Temple and Schur bounds for Cu₄ as a butterfly

All 4 sites are Cu²⁺ (s = 1/2). H = Σ J Sᵢ·Sⱼ over 5 bonds (model values, cm⁻¹):
J = 70 on 2–4
J = 60 on 1–4
J = 50 on 2–3
J = 40 on 1–3
J = 20 on 1–2
Bound E(S), the lowest energy of total spin S, and find the ground state's spin.

Bounds are rounded outwards (lower ones down, upper ones up), and the terms of Schur's sum are rounded up. Errors and differences come from the printed numbers.

With S(…) summing spins, H is H₀ = 20 S₁·S₂ + 50 S(1,2)·S(3,4) plus V = −10 S₁·S₃ + 10 S₁·S₄ + 20 S₂·S₄. If S(1,2) and S(3,4) have spins a and b, H₀ has Kambe's levels ε = −15 a(a+1) − 25 b(b+1) + 25 S(S+1) − 15. Piece by piece,
  10 S₄·S(1,2) ≥ −10×(1/2)×(1 + 1) = −10
  −10 S₁·S₃ ≥ −10×(1/2)×(1/2) = −2.5
  10 S₂·S₄ ≥ −10×(1/2)×(1/2 + 1) = −7.5
Pairs in several pieces get their full J: 2×10 = 20 on 2–4. So V ≥ −10 − 2.5 − 7.5 = −20.

By Weyl, a sector's nth level is at least its nth ε − 20; ρ is this bound for n = 2. Its first Kambe state has ⟨H⟩ = η ≥ E, where each bond of V adds J × projection factors × the dot product of the groups it joins. V's squared elements w to other states follow from 6j symbols, and only nonzero ones are listed. Temple gives E ≥ η − Σw/(ρ − η) if η < ρ. The Schur complement gives E ≥ L if L < ρ and Σ w/(ε − 20 − L) ≤ η − L.

S = 1, 3 multiplets: (a, b) = (1, 1) at ε = −45, (0, 1) at −15, (1, 0) at 5.
  η = −45 − 10×(1/2)×(1/2)×(−1) + 10×(1/2)×(1/2)×(−1) + 20×(1/2)×(1/2)×(−1) = −50, and ρ = −35.
  To (0, 1) at −15: w = (−10 + 10 − 20)²×1/8 = 50
  To (1, 0) at 5: w = (−10 − 10 − 20)²×1/8 = 200
  Temple: E ≥ −50 − 250/15 ≥ −66.67, worse than Weyl's −65.
  Schur: L = −57.03 works, as 50/22.03 + 200/42.03 ≤ 2.27 + 4.759 = 7.029 ≤ 7.03.

S = 0, 2 multiplets: (a, b) = (1, 1) at ε = −95, (0, 0) at −15.
  η = −95 − 10×(1/2)×(1/2)×(−2) + 10×(1/2)×(1/2)×(−2) + 20×(1/2)×(1/2)×(−2) = −105, and ρ = −35.
  Every w vanishes, so E = η.

Diagonalization certifies −54.617 ≤ E(1) ≤ −54.616. Errors from that upper end, relative to η − E ≈ −50 + 54.616 = 4.616, with Schur and Ritz keeping the lowest Kambe states exactly:
  Weyl: ≥ −65 (225%)
  Temple: ≥ −66.67 (261%)
  1 state: ≥ −57.03 (52%), ≤ −50 (100%)
  2 states: ≥ −56.09 (32%), ≤ −51.37 (70%)
Second-order perturbation theory, −50 − 50/30 − 200/50 ≈ −55.67, is too low by 23% of η − E.

For other spins Weyl gives E(2) ≥ 35 from (1, 1). So S = 0 is lowest, by between −54.617 + 105 = 50.383 and −54.616 + 105 = 50.384 cm⁻¹.